The 4pπ level of BH⁵⁺ at R = 2.5 bohr

An electron in ℝ³ has H = −½Δ − 5/r_A − 1/r_B in atomic units, with A and B fixed 2.5 apart. In ξ = (r_A+r_B)/2.5 and η = (r_B−r_A)/2.5, 4pπ has axial angular momentum m = 1, 2 nodes in ξ and no node in η. We enclose the 4pπ eigenvalue E.

Bounds are rounded outwards (lower ones down, upper ones up). Gaps and percentages come from the printed numbers, unless stated otherwise.

At R = 0 the level is the 4p state of charge 6, at −9/8. At large R, 4pπ becomes A's n = 4 parabolic state with n₁ = 2, n₂ = 0, at −25/32.

With E = −(8/25)p², 2r_Ar_B(H−E) splits into
X = −∂(ξ²−1)∂ + 1/(ξ²−1) + p²(ξ²−1) − 15ξ on ξ > 1 and Y = −∂(1−η²)∂ + 1/(1−η²) + p²(1−η²) − 10η on |η| < 1.
Let α be X's third eigenvalue, and β Y's lowest. Both grow with p, and they cancel at the p of 4pπ. So any p and λ with α ≥ λ ≥ −β prove E ≥ −(8/25)p², and the reverse inequalities prove the reverse.

For a lower bound take p = 1.76 and λ = 0, and put ν = 15/2p = 375/88 and x = 3.52(ξ−1). Expand in Laguerre functions, f = √x e^(−x/2) Σ cₖLₖ⁽¹⁾(x), whose squared norms go as the binomials C(k+1,1). X is the diagonal 7.04(k+1) − ν(ν−1) − 15, plus D†D with D = x d/dx + x/2 − 287/88, minus 1.76/(x+7.04). D†D is a sum of squares that link neighbouring k. The last term is −1/4 plus more squares, since f²x/(x+7.04) is the minimum of (f−d)² + xd²/7.04 over a second series d with coefficients dₖ. Dropping the squares that reach k ≥ 4 can only lower X. It leaves a diagonal tail ≥ 6.05 and this form, exact in the proof and rounded here:
−22.11c₀² − 30.14c₁² − 24.08c₂² − 3.951c₃² + (2.761c₀ + 2c₁)² + 2(1.761c₁ + 3c₂)² + 3(0.7614c₂ + 4c₃)² + 0.25(c₀ − d₀)² + 0.5(c₁ − d₁)² + 0.75(c₂ − d₂)² + (c₃ − d₃)² + 0.07102(d₀ − d₁)² + 0.2131(d₁ − d₂)² + 0.4261(d₂ − d₃)².
Gaussian elimination, here and below on the exact form, gives the pivots 0.321 (d₀), −14.4 (c₀), 0.769 (d₁), −17.7 (c₁), 1.33 (d₂), 2.20 (c₂), 1.26 (d₃), 7.11 (c₃). Each negative one counts an eigenvalue under λ, and with 2 negative pivots, α ≥ 0.

On series Σ (2l+1)uₗPₗ⁽¹⁾(η) of associated Legendre functions, Y has the form Σ C(l+1,2)[(2l+1)(l²+l−10)uₗ² + 10(l+2)(uₗ−uₗ₊₁)² + 3.0976(l+2)(l+3)(uₗ−uₗ₊₂)²/(2l+3)]. Dropping the squares that reach l ≥ 5 leaves a tail ≥ 20 and this symmetric 4×4 band matrix:
l | diagonal | to l+1 | to l+2 | pivot
1 | 13.43 | −30 | −7.434 | 13.4
2 | 116.6 | −120 | −26.55 | 49.6
3 | 511.4 | −300 | – | 131
4 | 1227 | – | – | 148
With no negative pivot, β ≥ 0 and E ≥ −(8/25)(1.76)² ≥ −0.992.

For an upper bound keep every square, but set the coefficients with k ≥ 4 or l ≥ 5 to zero, which can only raise α and β. At p = 1.74, λ = −0.3 and ν = 125/29, X + 0.3 gives
−22.26c₀² − 30.60c₁² − 25.02c₂² − 5.515c₃² + (2.810c₀ + 2c₁)² + 2(1.810c₁ + 3c₂)² + 3(0.8103c₂ + 4c₃)² + 4(−0.1897c₃)² + 0.25(c₀ − d₀)² + 0.5(c₁ − d₁)² + 0.75(c₂ − d₂)² + (c₃ − d₃)² + 0.07184(d₀ − d₁)² + 0.2155(d₁ − d₂)² + 0.4310(d₂ − d₃)² + 0.7184d₃²,
with pivots 0.322 (d₀), −14.3 (c₀), 0.772 (d₁), −17.7 (c₁), 1.34 (d₂), 1.85 (c₂), 1.97 (d₃), −7.65 (c₃), so α < −0.3. Y − 0.3 gives Σ C(l+1,2)[(2l+1)(l²+l−10.3)uₗ² + 10(l+2)(uₗ−uₗ₊₁)² + 3.0276(l+2)(l+3)(uₗ−uₗ₊₂)²/(2l+3)], which is about −49 at (u₁, u₂, u₃, u₄) = (33, 13, 4, 1). So β < 0.3 and E < −0.968.

Keeping N Laguerre and L Legendre terms, and tuning p, gives these bounds on E. The spreads are the distances between the two bounds on α, and on β, at the true p.
N | L | α spread | β spread | lower | upper | gap/(−E) | time
0 | 0 | – | – | −1.94 | none | – | 5 ms
4 | 2 | 0.002 | 6 | −1.26 | −0.93 | 34% | 8 ms
4 | 4 | 0.002 | 0.3 | −0.986 | −0.973 | 1.3% | 7 ms
4 | 6 | 0.002 | 0.0008 | −0.97445 | −0.97431 | 0.014% | 7 ms
5 | 8 | 8×10⁻⁵ | 5×10⁻⁷ | −0.9743858 | −0.9743820 | 0.00039% | 8 ms
6 | 8 | 6×10⁻⁶ | 5×10⁻⁷ | −0.97438446 | −0.97438417 | 3.0×10⁻⁵% | 8 ms
8 | 8 | 7×10⁻⁸ | 5×10⁻⁷ | −0.974384353 | −0.974384326 | 2.8×10⁻⁶% | 8 ms
The first row, with no squares, solves 12p + 7.5/p − 56.25/p² = 23.25. With long cuts but one whole group of squares omitted, the bound is −1.32 without D†D (35% too low), −1.26 without 10(1−η) (29% too low), −1.063 without p²(1−η²) (9.1% too low) and −0.9780 without the differences of the dₖ (0.37% too low).

Uncertified, the eigenfunctions of X and Y for 4pπ have ⟨ξ⟩ = 2.428, ⟨ξ²⟩ = 7.759, ⟨η⟩ = 0.606 and ⟨η²⟩ = 0.436. So ⟨1/r_A⟩ = (4/5)(2.428 + 0.606)/(7.759 − 0.436) = 0.331, ⟨1/r_B⟩ = (4/5)(2.428 − 0.606)/(7.759 − 0.436) = 0.199. Their unrounded values give ⟨−½Δ⟩ = 0.882 and, by the virial theorem, dE/dR = 0.037.

Changing the number of η nodes from 0, cuts that reach a gap of 0.01% before rounding give:
level | ξ, η nodes | p | N | L | E
4pπ | 2, 0 | 1.7 | 5 | 6 | [−0.97442, −0.97438]
5dπ | 2, 1 | 1.5 | 5 | 7 | [−0.68693, −0.68689]
6fπ | 2, 2 | 1.3 | 6 | 7 | [−0.51047, −0.51044]
7gπ | 2, 3 | 1.1 | 8 | 8 | [−0.37542, −0.37541]
8hπ | 2, 4 | 0.94 | 10 | 8 | [−0.28447, −0.28444]